Bounds along a uniform stretch of NeBe¹²⁺

Two electrons move in the continuum around fixed nuclei: Ne and Be are a distance R apart. In atomic units Ĥ = h₁ + h₂ + 1/r₁₂ + 40/R, with h = −∇²/2 − 10/r_Ne − 4/r_Be, and the last term of Ĥ is the Coulomb energy among the centres. The point group is C∞v, of whose rotations about the z axis only multiples of 45° are used to sort the states. Enclose the lowest singlet and triplet at R = 0.3, 0.5 and 1, and the two-electron levels between those sizes.

Bounds are rounded outwards (lower ones down, upper ones up), with a²L rounded down and the tangents' coefficients up. Gaps come from the printed numbers.

Certified lower bounds on the lowest few levels of h are:

R | 1σ | 2σ | 1π | 3σ
0.3 | −63.727 | −29.048 | −21.476 | −19.108
0.5 | −58.080 | −26.630 | −19.319 | −17.446
1 | −54.026 | −19.407 | −16.356 | −15.555

The electrons' repulsion is positive, so filling those levels gives a lower bound, called bare. Bazley's bound restores part of the repulsion, by the Cauchy–Schwarz inequality 1/r₁₂ ≥ (Q r₁₂ Q)⁻¹ on a set Q of orbital pairs. Correlated Gaussians give the upper bound. If that lies below Bazley's bound ρ on the next level of the same symmetry (or a later one, if several are treated together), their residual, weighted by the inverse kinetic energy, gives a third lower bound (Temple and Lehmann). The lowest singlet has no node and so is totally symmetric, while for other spins the lower bounds are taken over every symmetry and Gaussians are tried in the likeliest. The leading configurations' weights are uncertified. These first tables omit the Coulomb energy among the centres, and give in brackets the gap to the upper bound as a share of the trial function's mean electron repulsion W.

R | lowest singlet found | W | bare | Bazley | ρ | best enclosure
0.3 | ¹Σ⁺ (1σ)² over 99% | 5.897 | −127.454 | −121.830 (7.4%) | −89.37 | [−121.390840, −121.390704] (0.0023%)
0.5 | ¹Σ⁺ (1σ)² over 99% | 5.906 | −116.160 | −110.564 (8.2%) | −82.25 | [−110.0811838, −110.0811225] (0.0010%)
1 | ¹Σ⁺ (1σ)² over 99% | 5.936 | −108.052 | −102.483 (9.6%) | −71.92 | [−101.915798, −101.915650] (0.0025%)

R | lowest triplet found | W | bare | Bazley | ρ | best enclosure
0.3 | ³Σ⁺ 1σ 2σ over 99% | 2.712 | −92.775 | −90.059 (1.5%) | −80.75 | [−90.018274, −90.017515] (0.028%)
0.5 | ³Σ⁺ 1σ 2σ over 99% | 2.144 | −84.710 | −82.551 (2.1%) | −73.49 | [−82.505558, −82.505164] (0.018%)
1 | ³Σ⁺ 1σ 2σ 98% | 1.375 | −73.433 | −71.988 (2.4%) | −67.78 | [−71.95673, −71.95536] (0.10%)

R | triplet − singlet with Bazley's bounds | with the best
0.3 | [31.331704, 31.812485] | [31.372430, 31.373325]
0.5 | [27.5301225, 28.058836] | [27.5755645, 27.5760198]
1 | [29.927650, 30.52764] | [29.958920, 29.960438]

Scaling lengths by R turns R²Ĥ into a kinetic energy plus R times a fixed potential, so for the total energy R²E is concave. At each size a, adding the centres' unrounded energy gives totals L ≤ E ≤ U. Chords of a²L bound R²E from below, and the trial function, of kinetic energy T, gives the tangent a²T + a(U − T)R from above. U is raised by 0.0001, which covers the rounding of T for R ≥ a/2.

a | singlet [L, U] | T | a²L | tangent | halfway to the next size
0.3 | [11.9424, 11.9428] | 93.5180 | 1.0748 | 8.4167 − 24.4725R | E(0.4) ∈ [−21, −8]
0.5 | [−30.0812, −30.0810] | 93.3632 | −7.5203 | 23.3408 − 61.7221R | E(0.75) ∈ [−62, −40]
1 | [−61.9158, −61.9155] | 93.8789 | −61.9158 | 93.8789 − 155.7944R | —

a | triplet [L, U] | T | a²L | tangent | halfway to the next size
0.3 | [43.3150, 43.3160] | 76.4411 | 3.8983 | 6.8797 − 9.9375R | E(0.4) ∈ [10.2, 17.8]
0.5 | [−2.5056, −2.5050] | 66.8003 | −0.6264 | 16.7001 − 34.6526R | E(0.75) ∈ [−29, −16]
1 | [−31.9568, −31.9552] | 58.3784 | −31.9568 | 58.3784 − 90.3336R | —